Glauber dynamics of a lattice gas on the martini lattice

Every site of the martini lattice, a honeycomb with every second site replaced by a triangle (each triangle site has 2 triangle bonds and 1 linking bond; each lone site has 3 linking bonds) has a particle (●) or none (○). A configuration's weight has a factor 3 per triangle bond with both ends occupied, 2 per linking bond with both ends occupied and 1/4 per particle. At rate 1 each site is redrawn given the rest. Bound the generator's least nonzero decay rate Δ, for all large periodic systems whose sides are multiples of 6 cells.

All bounds and ranges are rounded outwards (lower limits down, upper ones up). The percentage width comes from the printed bounds.

Dobrushin's bound. A one-site difference between two coupled copies heals at rate 1. It spreads to a neighbour no faster than its influence, the total variation by which it changes that neighbour's law. So Δ ≥ 1 − Σ influence. Throughout, outside neighbours are treated as independent, even if shared or adjacent, which only adds cases. A site's law, as one neighbour (the partner) changes, with one row for each value of its odds:
other neighbours | odds ●:○ without the partner | P(●) if the partner is ●, ○ | influence
triangle site, triangle bond:
triangle ●, linking ● | 3:2 | 9/11, 3/5 | 12/55
triangle ●, linking ○ | 3:4 | 9/13, 3/7 | 24/91
triangle ○, linking ● | 1:2 | 3/5, 1/3 | 4/15
triangle ○, linking ○ | 1:4 | 3/7, 1/5 | 8/35
triangle site, linking bond:
triangle ●● | 9:4 | 9/11, 9/13 | 18/143
triangle ●○ | 3:4 | 3/5, 3/7 | 6/35
triangle ○○ | 1:4 | 1/3, 1/5 | 2/15
lone site, linking bond:
linking ●● | 1:1 | 2/3, 1/2 | 1/6
linking ●○ | 1:2 | 1/2, 1/3 | 1/6
linking ○○ | 1:4 | 1/3, 1/5 | 2/15
Here weighting triangle and lone sites 5:4 multiplies each term by the neighbour's weight over the site's, and 1 − max(2·4/15 + (4/5)·1/6, (15/4)·6/35) gives Δ ≥ 1/3.

Pairs. Minus the generator is a sum H of projectors hₓ = 1 − (conditional average over site x), which commute unless adjacent, so H² ≥ H + Σ{h,h′} over bonds. Also {h,h′} ≥ −c(th + h′/t) for any t > 0, with c the two sites' maximal correlation given the rest. The largest distinct values:
bond | their odds without each other | joint weights | c²
triangle | 3:4, 3:4 | [[27,12], [12,16]] | 288²/(39·28·39·28) = 0.0696
triangle | 3:4, 1:2 | [[9,6], [4,8]] | 48²/(15·12·13·14) = 32/455
triangle | 1:2, 1:2 | [[3,2], [2,4]] | 8²/(5·6·5·6) = 16/225
triangle | 1:2, 1:4 | [[3,4], [2,8]] | 16²/(7·10·5·12) = 32/525
linking | 9:4, 1:1 | [[18,9], [4,4]] | 36²/(27·8·22·13) = 3/143
linking | 3:4, 1:1 | [[6,3], [4,4]] | 12²/(9·8·10·7) = 1/35
linking | 3:4, 1:4 | [[3,6], [2,8]] | 12²/(9·10·5·14) = 4/175
linking | 1:4, 1:1 | [[2,1], [4,4]] | 4²/(3·8·6·5) = 1/45
So c ≤ 4/15 on triangle bonds and 0.1691 on linking bonds. Then weighting triangle and lone sites 5:4 multiplies each term by the neighbour's weight over the site's, and 1 − max(2·4/15 + (4/5)·0.1691, (15/4)·0.1691) gives Δ ≥ 0.331.

The coefficient of h may depend on the other sites, which h leaves alone. An exact check shows {h,h′} + ah + a′h′ ≥ 0 with these a, listed by the site's odds without its partner, for partner ●, ○:
triangle site, triangle bond: 3:2 → 0.25, 0.22; 3:4 → 0.27, 0.27; 1:2 → 0.27, 0.27; 1:4 → 0.23, 0.24
lone site, linking bond: 1:1 → 0.21, 0.22; 1:2 → 0.21, 0.23; 1:4 → 0.17, 0.21
triangle site, linking bond: 9:4 → 0.13, 0.1; 3:4 → 0.14, 0.14; 1:4 → 0.09, 0.15
Over its bonds, a site's a add up, for example, to 0.22 + 0.27 + 0.14 = 0.63 amid triangle ●○, linking ● (triangle); 2·0.27 + 0.1 = 0.64 amid triangle ●●, linking ○ (triangle); 0.27 + 0.23 + 0.14 = 0.64 amid triangle ●○, linking ○ (triangle); 2·0.27 + 0.09 = 0.63 amid triangle ○○, linking ● (triangle); 2·0.24 + 0.15 = 0.63 amid triangle ○○, linking ○ (triangle); 0.22 + 2·0.21 = 0.64 amid linking ●●○ (lone); 2·0.23 + 0.17 = 0.63 amid linking ●○○ (lone). The largest possible sum is 0.64, so Δ ≥ 0.36.

Clusters. A semidefinite program shares the products in H² among the bonds and the connected sets of k sites, so that each set's Σb{h,h′} + Σah is ≥ 0 for every boundary. Then Δ ≥ 1 − Σa, summed over the sets that contain a site.
k | shapes | boundary cases | Δ ≥ (each a constant) | Δ ≥ (each a depends on the neighbours) | unknowns in the latter | seconds
2 | 2 | 19 | 0.337 | 0.382 | 20 | 0.03
3 | 3 | 59 | 0.382 | 0.3949 | 66 | 0.2
4 | 4 | 107 | 0.391 | 0.3969 | 110 | 1
5 | 5 | 241 | 0.3922 | 0.3975 | 190 | 19
Without the positive products of non-neighbours, k = 5 gives 0.3966.

Upper bound. Δ ≤ ⟨H²⟩/⟨H⟩ for any test function. Take Σεₓuₓ, with u = 1, 0 on ●, ○ and ε of one sign, of size 3:2 on triangle and lone sites. With dₓ = hₓuₓ, the ratio is 1 + 2Σ_bonds Re(ε*ε′)⟨dd′⟩/Σ_sites |ε|²⟨d²⟩. Each average lies between its extremes over all boundary conditions of a surrounding patch:
patch | ⟨d²⟩ triangle | ⟨d²⟩ lone | ⟨dd′⟩ triangle | ⟨dd′⟩ linking | Δ ≤
6 sites (0.03 s) | 0.201 to 0.205 | 0.207 to 0.233 | −0.0504 to −0.0486 | −0.0335 to −0.0298 | 0.429
10 sites (0.04 s) | 0.202 to 0.204 | 0.22 to 0.228 | −0.0498 to −0.0492 | −0.0332 to −0.031 | 0.413
14 sites (0.08 s) | 0.203 to 0.2034 | 0.221 to 0.227 | −0.0498 to −0.0493 | −0.0326 to −0.0317 | 0.4058
20 sites (2 s) | 0.2031 to 0.2034 | 0.222 to 0.226 | −0.0496 to −0.0495 | −0.0323 to −0.032 | 0.4020
Per cell, the last is 1 + (−54·0.0495 − 36·0.032)/(27·0.2034 + 4·0.226). So 0.3975 ≤ Δ ≤ 0.4020, a width of 1.1% of the upper bound.